Building the Kantorovich potential of four electrons on 8 sites of a simple cubic lattice

A finite lattice model has four electrons, at most one per site. The sites are A (0,0,0), B (0,1,0), C (0,0,1), D (1,0,1), E (0,1,1), F (1,1,1), G (0,1,2), H (1,1,2). The softened Coulomb pair energy 120/√(r² + 2) is rounded to w = 69, 60, 54, 49, 45, 42 at squared distances r² = 1, 2, 3, 4, 5, 6. The mean occupations are ρ = A 0.9, B 0.4, C 0.6, D 0.9, E 0.3, F 0.4, G 0.2, H 0.3. A plan is a mixture of configurations (lists of occupied sites) with these means, and V is the least mean repulsion of any plan. No quantum state with these occupations has less.

The pair energies are
   B  C  D  E  F  G  H
A 69 69 60 60 54 45 42
B    60 54 69 60 49 45
C       69 69 60 60 54
D          60 69 54 60
E             69 69 60
F                60 69
G                   69

Given any potential u on the sites, call a configuration's repulsion minus its sum of u its net energy. If c is the lowest of the 70 net energies, averaging gives V ≥ c + Σ u_i ρ_i. Start from u = 0. The lowest configuration is ABGH, so V ≥ c = 69 + 45 + 42 + 49 + 45 + 69 = 319.

If every lowest configuration has at most k electrons in a set S, but ρ(S) > k, raising u on S by δ gains δ(ρ(S) − k), until a fuller configuration ties. Each step scans many sets for an S with a large gain. It lists the configurations that are lowest, then one that ties with them soonest and its present net energy. A site written twice counts double, and is raised by 2δ.
1. S = CDEF has ρ = 2.2 but gets none from ABGH. ABDH has 1 there, at 330, so δ = 11. Now u = (0, 0, 11, 11, 11, 11, 0, 0), c = 319, V ≥ 343.2.
2. S = ABCDEF has ρ = 3.5 but gets at most 3 from ABDH, ABGH, ADGH. ADEF has 4 there, at 372 − 11 − 11 − 11 = 339, so δ = 20. Now u = (20, 20, 31, 31, 31, 31, 0, 0), c = 259, V ≥ 353.2.
3. S = ACD has ρ = 2.4 but gets 2 from ABDH, ADEF, BCDF. ACDF has 3 there, at 381 − 20 − 31 − 31 − 31 = 268, so δ = 9. Now u = (29, 20, 40, 40, 31, 31, 0, 0), c = 241, V ≥ 356.8.
4. S = ABCE has ρ = 2.2 but gets 2 from ABDH, ACDF, ADEF, BCDF. ACDE has 3 there, at 387 − 29 − 40 − 40 − 31 = 247, so δ = 6. Now u = (35, 26, 46, 40, 37, 31, 0, 0), c = 229, V ≥ 358.
5. S = ABCEFGH has ρ = 3.1 but gets 3 from ABDH, ACDE, ACDF, ADEF, BCDF. ABCH has 4 there, at 339 − 35 − 26 − 46 = 232, so δ = 3. Now u = (38, 29, 49, 40, 40, 34, 3, 3), c = 220, V ≥ 358.3.
6. S = G has ρ = 0.2 but gets none from ABCH, ABDH, ACDE, ACDF, ACEF, ADEF, BCDF. ABDG has 1 there, at 331 − 38 − 29 − 40 − 3 = 221, so δ = 1. Now u = (38, 29, 49, 40, 40, 34, 4, 3), c = 220, V ≥ 358.5.
7. S = CDEFGGHH has ρ = 3.2 but gets 3 from ABCH, ABDG, ABDH, ACDE, ACDF, ACEF, ADEF, BCDF. ADEH has 4 there, at 342 − 38 − 40 − 40 − 3 = 221, so δ = 1. Now u = (38, 29, 50, 41, 41, 35, 6, 5), c = 217, V ≥ 358.7.

The lowest configurations can now be mixed into ρ, and such a plan attains the bound:
probability | configuration | repulsion | sum of u
0.3 | ACDF | 69 + 60 + 54 + 69 + 60 + 69 = 381 | 164
0.2 | ABDG | 69 + 60 + 45 + 54 + 49 + 54 = 331 | 114
0.1 | ABCH | 69 + 69 + 42 + 60 + 45 + 54 = 339 | 122
0.1 | ACDE | 69 + 60 + 60 + 69 + 69 + 60 = 387 | 170
0.1 | ADEF | 60 + 60 + 54 + 60 + 69 + 69 = 372 | 155
0.1 | ADEH | 60 + 60 + 42 + 60 + 60 + 60 = 342 | 125
0.1 | BCDH | 60 + 54 + 45 + 69 + 54 + 60 = 342 | 125
Hence V = 0.3·381 + 0.2·331 + 0.1·339 + 0.1·387 + 0.1·372 + 0.1·342 + 0.1·342 = 358.7, which is 51.12 below the mean field, Σ_{i<j} w_ij ρ_i ρ_j = 409.82. Relative to that 51.12, the gap was 78% initially, 11% after step 2, 1.4% after step 4 and 0.39% after step 6.

A state with this density exceeds V by its mean net energy above c. The next configurations are ACFG (2 above), ABCF (3 above), ACDH (3 above), ACEH (3 above), ACFH (3 above) and BCDE (3 above), which ties with one other. So any state with this density, quantum or classical, whose repulsion is at most 358.9 has at least 90% of its probability on the ten lowest ones.